At which order in the interaction does each density-matrix bound fail? H₂AsAsH₂ with its H1–As1–As2–H3 dihedral at 120°, (6e, 6o)

The model geometry is C2h, with these bond lengths in Å: As1–As2 2.46; As1–H1, As1–H2, As2–H3, As2–H4 1.53. Angle: H1–As1–As2 92°. Dihedrals: H1–As1–As2–H3 −89°, H2–As1–As2–H3 180°. From there the two halves turn rigidly about As1–As2, until the dihedral H1–As1–As2–H3 is 120°. H is the Coulomb Hamiltonian of 6 electrons in the 6 active orbitals of a ¹A CASSCF/def2-SVP solution, with 32 inner orbitals (16 a, 16 b) kept full. The orbitals listed are the canonical Hartree–Fock orbitals of this H. This finite model is defined by its integrals in double precision, and its lower bounds say nothing about the continuum.

Orbitals (C2 labels; main atomic weights):
1 (b): σ(As1–H1, As2–H3); As 4p 51%, H1/H3 1s 46%
2 (a): σ(As1–H1, As2–H3); As 4p 49%, H1/H3 1s 48%
3 (a): σ(As1–As2); As 4p 94%
4 (b): σ*(As1–As2); As 4p 88%
5 (b): σ*(As1–H1, As2–H3); H1/H3 1s 49%, As 4p 40%
6 (a): σ*(As1–H1, As2–H3); As 4p 46%, H1/H3 1s 44%

The determinant Φ with occupations |222000⟩ lies at −4470.1591 hartree. E is H's lowest singlet eigenvalue, in millihartree (mEh) from there, and −E will be called the correlation energy. Now let F be Φ's Fock operator and H(λ) = F + λ(H − F), with integrals again in double precision. E(λ) is its lowest singlet eigenvalue minus ⟨Φ|H(λ)|Φ⟩. How do the lower bounds on E(λ)/λ² depend on λ?

Energy bounds are rounded outwards (lower ones down, upper ones up). The gaps and percentages that follow come from the printed numbers, and are rounded up where marked ≤.

⟨H⟩ is linear in the one- and two-electron density matrices (the moments), so its minimum under conditions that every state obeys is a lower bound, here certified in interval arithmetic. The minimizing moments are called the optimum. With annihilators a, occupations n = a†a and their total N, ⟨B†B⟩ ≥ 0 for any linear combination B of monomials aa (D), a†a† (Q) or a†a (G). For aaa (T1) or a†aa (T2), the three-electron terms cancel in ⟨B†B + BB†⟩ ≥ 0. The moments are spin-invariant, and obey the sum rules ⟨X(N − 6)⟩ = ⟨XS_z⟩ = 0 for X = 1 or a†a.

The orbital energies are −529, −496, −401, 203, 404, 437 mEh. As λ → 0, E/λ² tends to the MP2 energy. In it, moving electrons i,j → a,b gives −c(x² + y² − xy)/Δ, with the repulsion integrals x = (i,a|j,b) and y = (i,b|j,a), the rise Δ in orbital energies, and c = 1, 2 or 4 orderings of the indices. The largest terms are:
1,2 → 5,6: (1,5|2,6) = 66 and (1,6|2,5) = 66, so −4×(66² + 66² − 66×66)/1866 = −9.3
3,3 → 4,4: (3,4|3,4) = 88, so −88²/1208 = −6.4
2,2 → 5,5: (2,5|2,5) = 70, so −70²/1800 = −2.7
1,1 → 5,5: (1,5|1,5) = 68, so −68²/1866 = −2.5
2,2 → 6,6: (2,6|2,6) = 65, so −65²/1866 = −2.3
1,1 → 6,6: (1,6|1,6) = 65, so −65²/1932 = −2.2
1,3 → 4,6: (1,4|3,6) = −8 and (1,6|3,4) = −22, so −4×(8² + 22² − 8×22)/1570 = −0.9
From unrounded integrals, all terms add up to −28.34 (uncertified).

Bounds on E/λ², from above by the numerically exact full-CI state Ψ, with each gap as a share of that correlation energy. Pauli caps each spin orbital at one electron, and – was not solved.
λ | weight of Φ | upper | D+Pauli | DQ | DG | DQG | DQG+T1 | DQG+T1+T2
1/32 | 0.99998 | −28.6726 | −23810 (82941%) | −70.0 (144%) | −30.193 (5.3%) | −29.866 (4.2%) | −28.7215 (0.17%) | –
1/16 | 0.99993 | −29.0162 | −12056 (41449%) | −70.2 (142%) | −30.563 (5.3%) | −30.228 (4.2%) | −29.0648 (0.17%) | –
1/8 | 0.9997 | −29.7284 | −6185 (20705%) | −70.6 (137%) | −31.331 (5.4%) | −30.978 (4.2%) | −29.7769 (0.16%) | −29.7285 (≤ 0.00034%)
1/4 | 0.9987 | −31.2619 | −3259 (10325%) | −71.6 (129%) | −32.986 (5.5%) | −32.594 (4.3%) | −31.3119 (0.16%) | −31.2622 (0.00096%)
1/2 | 0.9934 | −34.8505 | −1838 (5174%) | −73.8 (112%) | −36.88 (5.8%) | −36.384 (4.4%) | −34.9127 (0.18%) | −34.8515 (0.0029%)
1 | 0.956 | −45.1374 | −1138 (2421%) | −84.6 (87%) | −48.02 (6.4%) | −47.25 (4.7%) | −45.2883 (0.33%) | −45.1475 (0.022%)
2 | 0.381 | −99.9325 | −813 (714%) | −583 (483%) | −105.76 (5.8%) | −103.81 (3.9%) | −100.574 (0.64%) | −100.0873 (0.15%)
−1/2 | 0.9969 | −23.8631 | −1878 (7770%) | −73.1 (206%) | −25.047 (5.0%) | −24.819 (4.0%) | −23.9277 (0.27%) | −23.8635 (0.0017%)
−1 | 0.991 | −20.6063 | −1091 (5194%) | −81.0 (293%) | −21.612 (4.9%) | −21.427 (4.0%) | −20.6968 (0.44%) | −20.6078 (0.0073%)
seconds at λ = 1 | – | – | 0.07 | 0.1 | 0.1 | 0.2 | 0.3 | 0.9

If a gap in E goes as λᵖ, then doubling λ multiplies the gap in E/λ² by 2ᵖ⁻².
conditions | λ | p
D+Pauli | 1/32 to 1/16 | 2 + log₂(12026.9838/23781.3274) = 1.0
DQ | 1/32 to 1/16 | 2 + log₂(41.1838/41.3274) = 2.0
DG | 1/32 to 1/16 | 2 + log₂(1.5468/1.5204) = 2.0
DQG | 1/32 to 1/16 | 2 + log₂(1.2118/1.1934) = 2.0
DQG+T1 | 1/32 to 1/16 | 2 + log₂(0.0486/0.0489) = 2.0
To judge by these couplings: D+Pauli fails already at first order; DQ, DG, DQG and DQG+T1 get the second-order (MP2) term wrong; DQG+T1+T2 is too tight to measure.

An eigenvalue is the least value of a condition's mean square over B with coefficients of norm 1. These are uncertified, like the moments below (– if above −10⁻⁵).
λ | 1/8 | 1/4 | 1/2 | 1 | 2 | −1/2 | −1
G at the DQ optimum | −0.0033 | −0.013 | −0.056 | −0.17 | −2.0 | −0.049 | −0.13
T1 at the DQG optimum | −0.00002 | −0.00008 | −0.00043 | −0.0032 | −0.082 | −0.00021 | −0.00067
T2 at the DQG optimum | −0.00003 | −0.00013 | −0.00068 | −0.0050 | −0.12 | −0.00030 | −0.0013

At λ = 1/4, the DQ optimum violates G, for example on orbital 4 [σ*(As1–As2)]. For B = a†₄↑a₄↓, B†B = (1−n₄↑)n₄↓ = n₄↓ − n₄↑n₄↓ has the rounded mean 0.0000 in Ψ, but −0.0008 in that optimum.

At λ = 1/4, the DQG optimum violates T1, for example on orbitals 3 [σ(As1–As2)], 4 [σ*(As1–As2)] and 5 [σ*(As1–H1, As2–H3)]. Take B₁ = a₅↓a₅↑a₃↑ and B₂ = a₄↓a₄↑a₃↑ (braces are anticommutators).
rounded mean of | Ψ | DQG
{B₁†, B₁} = n₃↑n₅↑n₅↓ + (1−n₃↑)(1−n₅↑)(1−n₅↓) = 1 − n₃↑ − n₅↑ − n₅↓ + n₃↑n₅↑ + n₃↑n₅↓ + n₅↑n₅↓ | 0.000660 | 0.000662
{B₂†, B₂} = n₃↑n₄↑n₄↓ + (1−n₃↑)(1−n₄↑)(1−n₄↓) | 0.000032 | 0.000013
{B₁†, B₂} = [n₃↑ + (1−n₃↑)]a†₅↑a†₅↓a₄↓a₄↑ = a†₅↑a†₅↓a₄↓a₄↑ | 0.000083 | 0.000154
In the last column the cross term's size exceeds the Cauchy–Schwarz limit √(0.000662×0.000013) = 0.000093. For B = B₁ − 3B₂, ⟨B†B + BB†⟩ = 0.000662 + 9×0.000013 − 6×0.000154 = −0.000145, against 0.000450 in Ψ.

At λ = 1/4, the DQG optimum violates T2, for example on orbitals 5, 6 [σ*(As1–H1, As2–H3)]. For B = a†₅↓a₆↑a₅↑, {B†, B} = n₅↑(1−n₅↓)n₆↑ + (1−n₅↑)n₅↓(1−n₆↑) = n₅↓ − n₅↑n₅↓ + n₅↑n₆↑ − n₅↓n₆↑ has the mean 0.000019 in Ψ, but −0.000017 in that optimum.

At λ = 2, the DQ optimum violates G, for example on orbitals 1, 2 [σ(As1–H1, As2–H3)]. Take B₁ = a†₂↓a₁↓ and B₂ = a†₁↑a₂↑.
rounded mean of | Ψ | DQ
B₁†B₁ = n₁↓(1−n₂↓) = n₁↓ − n₁↓n₂↓ | 0.186 | −0.236
B₂†B₂ = (1−n₁↑)n₂↑ = n₂↑ − n₁↑n₂↑ | 0.157 | −0.236
B₁†B₂ = a†₁↓a₂↓a†₁↑a₂↑ = a†₁↑a†₁↓a₂↓a₂↑ | 0.056 | −0.747
The last column's −0.236 for B₁ is already impossible, and the cross term makes it worse. For B = B₁ + B₂, ⟨B†B⟩ = −0.236 − 0.236 − 2×0.747 = −1.966, against 0.455 in Ψ.

At λ = −1, the DG optimum violates Q, for example on orbitals 1 [σ(As1–H1, As2–H3)], 3 [σ(As1–As2)] and 4 [σ*(As1–As2)]. Take B₁ = a†₄↑a†₄↓, B₂ = a†₃↑a†₃↓ and B₃ = a†₁↑a†₁↓.
rounded mean of | Ψ | DG
B₁†B₁ = (1−n₄↑)(1−n₄↓) = 1 − n₄↑ − n₄↓ + n₄↑n₄↓ | 0.9965 | 0.9963
B₂†B₂ = (1−n₃↑)(1−n₃↓) = 1 − n₃↑ − n₃↓ + n₃↑n₃↓ | 0.0028 | 0.0028
B₃†B₃ = (1−n₁↑)(1−n₁↓) = 1 − n₁↑ − n₁↓ + n₁↑n₁↓ | 0.0014 | 0.0022
B₁†B₂ = a₄↓a₄↑a†₃↑a†₃↓ = a†₃↑a†₃↓a₄↓a₄↑ | 0.0514 | 0.0530
B₁†B₃ = a₄↓a₄↑a†₁↑a†₁↓ = a†₁↑a†₁↓a₄↓a₄↑ | 0.0060 | 0.0112
B₂†B₃ = a₃↓a₃↑a†₁↑a†₁↓ = a†₁↑a†₁↓a₃↓a₃↑ | 0.0007 | −0.0006
For B = B₁ − 14B₂ − 6B₃, the last column gives ⟨B†B⟩ = 0.9963 + 196×0.0028 + 36×0.0022 − 28×0.0530 − 12×0.0112 − 168×0.0006 = −0.0949, against 0.2021 in Ψ.

The DQ gap is 14 times the DG gap with repulsion (λ = 1), and 60 times it with attraction (λ = −1).